Is there a gap in a four-state chain with the moves 03 ↔ 12 and 11 ↔ 20?

Each site of an infinite chain has the states |0⟩, |1⟩, |2⟩, |3⟩, and H = Σhᵢ, where hᵢ acts on 2 consecutive sites as P₁ + P₂ + P₃, with orthogonal projectors on
P₁: |03⟩ − 2|12⟩
P₂: 2|11⟩ − 3|20⟩
P₃: the span of |00⟩, |13⟩, |23⟩
Bound Δ, the infimum of the positive spectrum over all finite defects and domain walls between zero-energy states.

All bounds are rounded outwards (lower ones down, upper ones up). The percentage width comes from the printed bounds, as does the percentage after “at least”, which is rounded down.

The moves conserve the count N(1) + 2N(2) + 3N(3). Up to period 3, the repeating patterns on which no term acts are 2, 3, 01 and 021.

Upper bounds. H maps a finite defect in such patterns only to other shapes and positions of it, and any positive level among these is at least Δ. A search of thousands of defects for low levels gave these examples:
- …333 1 222… and …333 03 222… form a closed class, which stays in place. On it 5H = [[4,−2], [−2,1]]. Here there is 1 zero mode, and the next level is 1.
- …333 0 333… and …333 12 333… form a closed class, which stays in place. On it 5H = [[1,−2], [−2,9]]. Here the lowest level is (5 − 2√5)/5 ≤ 0.1056.
- …333 03011 222… belongs to a closed class of 20 shapes, which stays in place. Here the lowest level is at most 0.04530.

On 3 sites, h₁+h₂ splits the strings on which it acts into connected classes:
000: 2
001 (and 17 more with this spectrum): 1
003 012: [[6,−2], [−2,4]]/5, characteristic polynomial 5x² − 10x + 4, eigenvalues (5 − √5)/5, (5 + √5)/5
011 020 (and 5 more with this spectrum): [[4,−6], [−6,9]]/13, eigenvalues 0, 1
030 111 120 201: [[13,0,−26,0], [0,40,−30,−30], [−26,−30,97,0], [0,−30,0,45]]/65, characteristic polynomial x(x − 1)(845x² − 1690x + 297), eigenvalues 0, (65 − 2√685)/65, 1, (65 + 2√685)/65
033 123: [[1,−2], [−2,9]]/5, characteristic polynomial 5x² − 10x + 1, eigenvalues (5 − 2√5)/5, (5 + 2√5)/5
103 112 202: [[13,−26,0], [−26,72,−30], [0,−30,45]]/65, characteristic polynomial x(65x² − 130x + 49), eigenvalues 0, (65 − 4√65)/65, (65 + 4√65)/65
110 200: [[4,−6], [−6,22]]/13, characteristic polynomial 13x² − 26x + 4, eigenvalues (13 − 3√13)/13, (13 + 3√13)/13
113 203 212: [[85,−30,0], [−30,58,−26], [0,−26,52]]/65, characteristic polynomial (x − 1)(65x² − 130x + 36), eigenvalues (65 − √1885)/65, 1, (65 + √1885)/65

Lower bounds. Let εₘ be the least nonzero level of m consecutive terms with open ends. Terms more than 1 apart commute, so their products are ≥ 0, and ‖h‖ ≤ 1. Squaring the block and adding its translates, as Knabe did, then gives Δ ≥ (mεₘ − 1)/(m − 1), which no length below makes positive. More flexibly, a semidefinite program makes Σᵢⱼhᵢhⱼ/(m − |i − j|) − γΣhᵢ/m + Y⊗1 − 1⊗Y ≥ 0 on the block, where Y acts on the excited states of m − 1 terms, within each class of strings that they connect. Over all translates Y cancels and only distant products are missing, so H² ≥ γH and Δ ≥ γ.
m | largest matrix | εₘ ≥ | in the class of | unknowns in Y | γ | seconds
2 | 4 | 0.1055 | 033 | 5 | fails (≈ −0.42) | 0.02
3 | 7 | 0.0545 | 0302 | 49 | fails (≈ −0.12) | 0.07
4 | 13 | 0.0193 | 03011 | 329 | fails (≈ −0.058) | 0.3
5 | 24 | 0.0146 | 030301 | 1877 | 0.0436 | 10

What mattered at m = 5. Each version of that inequality is limited by a worst block state (uncertified), whose products at distance 0, 1, … add up to about the best γ, in units of its energy. With Y = 0 it has 13, 31, 28, 22, 6% of its energy on successive terms, whereas Y forces equal shares.
version | % of its energy in the leading parts of h | products by distance | γ
Y = 0 | P₂: 57, P₁: 36, P₃: 7 | 1.000, −1.283, 0.068, 0.007, 0.0003 | none
no products beyond distance 1 | P₂: 47, P₃: 30, P₁: 23 | 1.000, −1.260 | none
full | P₂: 59, P₁: 28, P₃: 13 | 1.0000, −1.0835, 0.1125, 0.0117, 0.0028 | 0.0436

So 0.0436 ≤ Δ ≤ 0.04530, a width of 3.8% of the upper bound. The level ε₅ ≤ 0.0147, with 16, 34, 26, 19, 5% of its energy on successive terms, lies at least 66% below Δ: the ends put it inside the bulk gap.